TM gap above band 6 of a hexagonal photonic crystal of round rods, with plane group p31m

Light in the plane of an infinite crystal obeys −∇²E = (2πν)² εE, for the field perpendicular to the plane, where ν is 1 over the vacuum wavelength. The cell is spanned by two unit vectors 120° apart. With centres in fractional coordinates, ε = 16 in discs of radius 0.1 centred at (0, 1/2), (1/2, 0) and (1/2, 1/2); ε = 16 in discs of radius 0.08 centred at (0, 0.2), (0.2, 0) and (0.8, 0.8); and ε = 1 elsewhere. Bound max ν₆(k) and min ν₇(k) over the Brillouin zone.

Bounds, including that on |k|, are rounded outwards (lower ones down, upper ones up). So are the percentages that bound gap/midgap, which come from the printed bounds on ν.

Wave vectors are listed in the reciprocal basis, so exp(2πi G·r) is periodic for integers G = (h, j), and |G|² = (4/3)[h² + hj + j²]. The discs fill f = 3×π×0.1²/(√3/2) ≈ 0.1088 and 3×π×0.08²/(√3/2) ≈ 0.06965 of the cell. So ε has mean 3.677 and Fourier coefficients 15 × Σ f F S, where F = 2J₁(x)/x at x = 2π|G| × radius, and S is the mean of exp(−2πi G·r) over the centres. These are the first few, with each entry calculated from unrounded values:

G | G² | x | F | S | coefficient
(1, 0) | 4/3 | 0.73, 0.58 | 0.936, 0.958 | −0.333, 0.539 | 0.031
(1, 1) | 4 | 1.26, 1.01 | 0.815, 0.879 | −0.333, −0.064 − 0.438i | −0.502 − 0.402i
(2, 0) | 16/3 | 1.45, 1.16 | 0.759, 0.841 | 1, −0.206 | 1.058
(2, 1) | 28/3 | 1.92, 1.54 | 0.605, 0.733 | −0.333, −0.436 − 0.709i | −0.663 − 0.543i
(3, 0) | 12 | 2.18, 1.74 | 0.514, 0.666 | −0.333, −0.206 | −0.423
(2, 2) | 16 | 2.51, 2.01 | 0.393, 0.573 | 1, −0.436 − 0.709i | 0.380 − 0.424i
(3, 1) | 52/3 | 2.62, 2.09 | 0.357, 0.544 | −0.333, −0.064 − 0.438i | −0.230 − 0.249i

Write [g] for a function's matrix in the kept plane waves. Ritz's method, with [ε], gives upper bounds. By Cauchy–Schwarz, multiplication by a positive g is at least the operator that is [1/g]⁻¹ on those waves and 0 on the rest. Apply that to g = c − ε, with a constant c > 16. The omitted waves then decouple and see ε = c. So replacing [ε] by c − [1/g]⁻¹ gives lower bounds, so long as each omitted wave has |k + G|² ≥ cν².

Symmetry and time reversal leave 1/12 of the zone, a triangle with corners Γ = (0, 0), M = (1/2, 0) and K = (1/3, 1/3). There |k| ≤ 0.66667, so c = (least omitted |G| − 0.66667)²/0.93², rounded down, serves up to ν = 0.93. Where a coarse search puts the edges:

waves | next G² | c | ν₆ at M | ν₇ at Γ | time
13 | 16/3 | 3.12 | ≤ 0.739, no lower bound | ≤ 0.927, no lower bound | 3 ms
43 | 52/3 | 14.1 | ≤ 0.619, no lower bound | ≤ 0.852, no lower bound | 7 ms
121 | 48 | 45.3 | [0.589, 0.602] | [0.788, 0.813] | 64 ms
349 | 388/3 | 132 | [0.5983, 0.6006] | [0.8039, 0.8078] | 0.8 s

With 349 waves, the symmetry points and corners have:

k | vacuum ν² | ν₆ | ν₇
Γ | 0, 4/3 (×6) | [0.549, 0.552] | [0.803, 0.808]
M | 1/3 (×2), 1 (×2), 7/3 (×4) | [0.598, 0.601] | [0.844, 0.849]
K | 4/9 (×3), 16/9 (×3), 28/9 (×6) | [0.589, 0.592] | [0.868, 0.873]

The quadratic form is convex in k. So on a triangle, the top Ritz value in the centre's six lowest states is greatest at a corner, and bounds ν₆ from above. Five triangles give ν₆ ≤ 0.6076:

corners | its ν there
Γ, (1/4, 0), (1/6, 1/6) | 0.5611, 0.5876, 0.5953
(1/6, 1/6), (1/3, 1/12), K | 0.5964, 0.5986, 0.6049
(1/4, 0), (1/3, 1/12), (1/6, 1/6) | 0.5864, 0.5996, 0.5898
(1/4, 0), M, (1/3, 1/12) | 0.5917, 0.6076, 0.5971
(1/3, 1/12), M, K | 0.6008, 0.6049, 0.6023

For ν₇, take the lower-bound form, replace it by its tangent in k at the centre, and add a large penalty, of rank six, on its own six lowest states there. The least eigenvalue is then at most ν₇², and concave in k, so it's least at a corner. Five triangles give ν₇ ≥ 0.8002:

corners | its ν there
Γ, (1/8, 0), (1/12, 1/12) | 0.8002, 0.8078, 0.8086
(1/12, 1/12), (1/4, 0), (1/6, 1/6) | 0.8075, 0.8188, 0.8245
(1/8, 0), (1/4, 0), (1/12, 1/12) | 0.8079, 0.8189, 0.8086
(1/6, 1/6), M, K | 0.8182, 0.8340, 0.8584
(1/4, 0), M, (1/6, 1/6) | 0.8186, 0.8362, 0.8204

Now bisect the worst cell repeatedly, each half keeping its parent's bound if that is better.

triangles | max ν₆ ≤ | min ν₇ ≥ | gap/midgap ≥ | time
1 + 1 | 0.6200 | 0.7510 | 19.1% | 0.4 s
5 + 5 | 0.6076 | 0.8002 | 27.3% | 2.2 s
20 + 20 | 0.6008 | 0.8039 | 28.9% | 9.4 s

So 0.6008 < ν < 0.8039 has no TM mode. Conversely ν₆ ≥ 0.5983 at M and ν₇ ≤ 0.8078 at Γ, which encloses both edges and limits the ratio to 29.8%. Before rounding, the cutoff's uncertainty in those two levels makes up 97% of the enclosures' combined width. Those two Ritz states hold 95% and 70% of their electric energy where ε = 16.

TE modes fill this gap: band 2 runs from below 0.493 at M to above 0.842 at Γ.

With 151 waves and other sizes:

radius | max ν₆ | min ν₇
0.085, 0.065 | [0.653, 0.676] | [0.892, 0.924]
0.095, 0.075 | [0.605, 0.624] | [0.818, 0.846]
0.105, 0.085 | [0.568, 0.584] | [0.749, 0.776]
0.115, 0.095 | [0.538, 0.552] | [0.688, 0.713]

Raising ε anywhere lowers every frequency, so 0.676 < ν < 0.688 stays free of TM modes even if each radius errs independently by up to 0.015.